Temple's bound for H₅⁴⁺ as a piece of the body-centred cubic lattice

Nuclei 1–5, each of charge 1, are fixed at (0,2,0), (1,1,1), (2,0,0), (2,2,0) and (2,2,2), in units of 4/√3. An electron in ℝ³, at distances r₁, …, r₅ from them, has H = −½Δ − 1/r₁ − … − 1/r₅ in atomic units. We enclose its ground energy E from a trial function's mean ⟨H⟩ and variance σ².

Bounds are rounded outwards (lower ones down, upper ones up), and gaps come from the printed numbers. Each basis's ⟨H⟩ and Eckart's numerator are rounded up, and ρ and Eckart's denominator down.

The point group C₃v makes the sites within {1,3,5} equivalent. The distances, which the sums use unrounded, are
site | to 1 | to 2 | to 3 | to 4 | to 5 | others' charge/distance, summed | ⟨H⟩ in its 1s orbital
1 | 0 | 4 | 6.53 | 4.62 | 6.53 | 0.773 | −1.27
2 | 4 | 0 | 4 | 4 | 4 | 1.00 | −1.50
4 | 4.62 | 4 | 4.62 | 0 | 4.62 | 0.900 | −1.40

The ground state has no node, so the group leaves it unchanged, and all trial functions below are invariant too. If ρ is at most the next level of that symmetry, then ⟨(H−E)(H−ρ)⟩ ≥ 0, so E ≥ ⟨H⟩ − σ²/(ρ − ⟨H⟩) once ⟨H⟩ < ρ. Birman–Schwinger with N Sturmian shells on each of the 5 sites and a bounded tail certifies these floors under the first three such levels:
N | lowest | second | third | time
2 | −2.73 | −2.73 | −2.72 | 20 ms
4 | −1.72 | −1.65 | −1.63 | 20 ms
6 | −1.59 | −1.44 | −1.35 | 40 ms
8 | −1.57 | −1.41 | −1.29 | 0.1 s
12 | −1.56 | −1.39 | −1.25 | 0.7 s
16 | −1.555 | −1.381 | −1.243 | 6.5 s
So take ρ = −1.39.

As a first trial function u, add up
2e^(−0.4rᵢ²) + e^(−2.5rᵢ²) for i = 1,3,5;
2e^(−0.08r₂²) + 10e^(−0.4r₂²) + 8e^(−2.5r₂²);
e^(−0.08r₄²) + 3e^(−0.4r₄²) + 3e^(−2.5r₄²).
With T = −½Δ and V = T − H, normalized u has ⟨T⟩ = 0.367, ⟨V⟩ = 1.877, ‖Tu‖² = 0.611, 2⟨Tu,Vu⟩ = 2.390 and ⟨V²⟩ = 4.280. So ⟨H⟩ is in [−1.510, −1.509] and σ² = ‖Hu‖² − ⟨H⟩² ≈ 0.611 − 2.390 + 4.280 − 2.280, from unrounded integrals, is at most 0.221, which gives E ≥ −1.510 − 0.221/0.119 ≥ −3.37.

Now give each site Gaussians with exponents 0.02×2.5ʲ, j = 0–31 for s, 1–10 for p, 1–6 for d and 2–4 for f, and keep their combinations of that symmetry; the interval integrals take 9.4 s. Temple uses the Ritz vector, and Lehmann's bound is Temple's maximized over the basis, which grows in j or in angular momentum, whichever gives the smaller σ². The split is the percentage of σ² within 0.12 of a site, from 0.12 to 1.2, and beyond 1.2 (uncertified).
basis | size | ⟨H⟩ | σ² ≤ | split | Temple | Lehmann | its gap/(−E)
s, j≤3 | 12 | −1.478 | 0.241 | 33/52/15 | −4.22 | −3.94 | 159%
s, j≤6 | 21 | −1.527 | 0.193 | 78/14/8 | −2.94 | −2.66 | 73%
s, j≤10 | 33 | −1.529 | 0.0531 | 66/7/27 | −1.92 | −1.89 | 23%
s, j≤15 | 48 | −1.529 | 0.0217 | 19/14/67 | −1.69 | −1.67 | 9.1%
sp, j≤15 | 88 | −1.5517 | 0.00459 | 74/5/21 | −1.581 | −1.579 | 1.8%
sp, j≤20 | 103 | −1.55171 | 0.00159 | 26/15/59 | −1.5616 | −1.5595 | 0.50%
spd, j≤20 | 133 | −1.55224 | 0.000511 | 73/7/20 | −1.5554 | −1.5550 | 0.18%
spd, j≤25 | 148 | −1.552246 | 0.000194 | 28/20/52 | −1.55345 | −1.55308 | 0.054%
spdf, j≤25 | 172 | −1.552275 | 6.60×10⁻⁵ | 62/14/24 | −1.55269 | −1.55259 | 0.020%
spdf, j≤31 | 190 | −1.552275 | 3.44×10⁻⁵ | 27/26/47 | −1.55249 | −1.55239 | 0.0074%
In the last row Temple's bound is 3.44×10⁻⁵/0.162 ≈ 0.00021 under ⟨H⟩, and beats the Sturmian floor −1.555.

Raising the top exponent from 4.9 to 191 divides σ² by 3.6 and lifts Temple's bound by 1.0, while the unrounded ⟨H⟩ moves by 0.001. A missing cusp costs variance in proportion to (charge × ψ)² at the site. The best ψ has |ψ| = 0.078 at {1,3,5}, |ψ| = 0.45 at {2} and |ψ| = 0.20 at {4}, which, counting every site, predicts shares of 7%, 78% and 15%; within 0.12 of the sites, the row s, j≤6 has 7%, 80% and 13%.

Leaving out some of the 190 functions moves the two unrounded bounds as follows:
left out | ⟨H⟩ rises by | Lehmann falls by
j>10 | 6.6×10⁻⁶ | 0.17
exponents up to 0.05 | 1.2×10⁻⁶ | 2.1×10⁻⁵
p | 0.0030 | 0.030
d | 0.00027 | 0.0027
f | 2.9×10⁻⁵ | 0.00049
those on {1,3,5} | 0.0061 | 0.018
those on {2} | 0.048 | 0.042
those on {4} | 0.0082 | 0.0055

The second level's floor from N = 4, −1.65, is under E itself and can't serve as ρ. With ρ = −1.44 from N = 6, Temple's last gap would be 0.00031 in place of 0.00021. Lehmann's method with two levels under ρ = −1.25 gives E ≥ −1.55234. Its floor for the second level of this symmetry, with the second Ritz value, puts that level in [−1.37708, −1.37693], which is [0.17519, 0.17541] above E. By Eckart's inequality, at most (⟨H⟩ − E)/(ρ − E) ≤ 6.5×10⁻⁵/0.162 ≤ 0.00041 of the last Ritz vector's squared norm lies outside the true state. Altogether −1.55234 ≤ E ≤ −1.552275.